Sharing the kinetic energy among the terms of the potential 10r² + r³

In the continuum in three dimensions, H = −∇² + V(r) (ħ = 1, mass ½), with V(r) = 10r² + r³. Bound the lowest level E for ℓ = 1, ℓ = 3 and ℓ = 5 by splitting H into two one-term problems. Errors, in brackets, are relative to the kinetic energy.

Bounds are rounded outwards (lower ones down, upper ones up), and the scaled levels ε are rounded down. Errors come from the printed numbers.

Give each term a share x of T = −∇². The lowest level of a sum is at least the sum of the lowest levels, which by scaling are √10 √x ε for 10r² and x^(3/5) ε for r³. Each ε is the level for coefficients of unit size. It depends on λ, where the centrifugal term is (λ² − ¼)/r². For r², ε = 2 + 2λ. Validated node counts bound ε from below in the other cases. The best shares make ⟨T⟩ equal in the pieces' own ground states. Next, λ²/r² can have its own shares y, so that a piece's kinetic part is proportional to x(−d²/dr² − 1/(4r²)) + yλ²/r², and its own λ is λ√(y/x). The best y make the pieces agree on ⟨1/r²⟩ too. Moments are uncertified, as is a piece's slack, which is its energy in the true state minus its lowest level. Errors are measured from the middle of the true level's interval.

For ℓ = 1, λ = 1.5, and the true level has 16.572135 < E < 16.572136, ⟨T⟩ ≈ 8.47 and ⟨1/r²⟩ ≈ 2.25. With ε = 5 and 6.19185, equal shares give 11.180 + 4.085, or E ≥ 15.26 (15%), and ⟨T⟩ ≈ 11.2 and 4.90. Shares 0.872 and 0.128 give 14.76482 + 1.80363, or E ≥ 16.5684 (0.044%), with ⟨T⟩ ≈ 8.47 and 8.45, and ⟨1/r²⟩ ≈ 2.26 and 2.17. With both kinds of share:
term | x | y | own λ | ε | level | ⟨1/r²⟩
10r² | 0.86 | 0.881 | 1.5182 | 5.0364 | 14.76962 | 2.25
r³ | 0.14 | 0.119 | 1.3829 | 5.85853 | 1.80080 | 2.25
This sums to E ≥ 16.5704 (0.020%), so y removes 54% of the error. The radial function r exp(−½(r/b)²) has ⟨H⟩ ≈ 2.5/b² + 25b² + 4.51352b³. At b = 0.543 that is 8.478916 + 7.371225 + 0.722628, so E ≤ 16.57277 (0.0075%).

For ℓ = 3, λ = 3.5, and the true level has 30.17728 < E < 30.17729, ⟨T⟩ ≈ 15.5 and ⟨1/r²⟩ ≈ 0.980. With ε = 9 and 12.2734, equal shares give 20.12 + 8.10, or E ≥ 28.2 (13%), and ⟨T⟩ ≈ 20.1 and 9.72. Shares 0.844 and 0.156 give 26.14651 + 4.02568, or E ≥ 30.1721 (0.033%), with ⟨T⟩ ≈ 15.5 and 15.5, and ⟨1/r²⟩ ≈ 0.983 and 0.960. With both kinds of share:
term | x | y | own λ | ε | level | ⟨1/r²⟩
10r² | 0.82 | 0.85 | 3.5634 | 9.12689 | 26.13544 | 0.980
r³ | 0.18 | 0.15 | 3.1950 | 11.3049 | 4.04045 | 0.980
This sums to E ≥ 30.1758 (0.0096%), so y removes 71% of the error. The radial function r³ exp(−½(r/b)²) has ⟨H⟩ ≈ 4.5/b² + 45b² + 10.31661b³. At b = 0.539 that is 15.48941 + 13.07345 + 1.61549, so E ≤ 30.1784 (0.0072%).

For ℓ = 5, λ = 5.5, and the true level has 43.99334 < E < 43.99335, ⟨T⟩ ≈ 22.7 and ⟨1/r²⟩ ≈ 0.632. With ε = 13 and 18.9161, equal shares give 29.07 + 12.48, or E ≥ 41.5 (11%), and ⟨T⟩ ≈ 29.1 and 15.0. Shares 0.823 and 0.177 give 37.29437 + 6.69292, or E ≥ 43.9872 (0.027%), with ⟨T⟩ ≈ 22.7 and 22.7, and ⟨1/r²⟩ ≈ 0.634 and 0.624. With both kinds of share:
term | x | y | own λ | ε | level | ⟨1/r²⟩
10r² | 0.8 | 0.827 | 5.5920 | 13.184 | 37.28998 | 0.632
r³ | 0.2 | 0.173 | 5.1153 | 17.6028 | 6.70193 | 0.631
This sums to E ≥ 43.9919 (0.0064%), so y removes 76% of the error. The radial function r⁵ exp(−½(r/b)²) has ⟨H⟩ ≈ 6.5/b² + 65b² + 17.507b³. At b = 0.535 that is 22.70941 + 18.60463 + 2.68085, so E ≤ 43.9949 (0.0069%).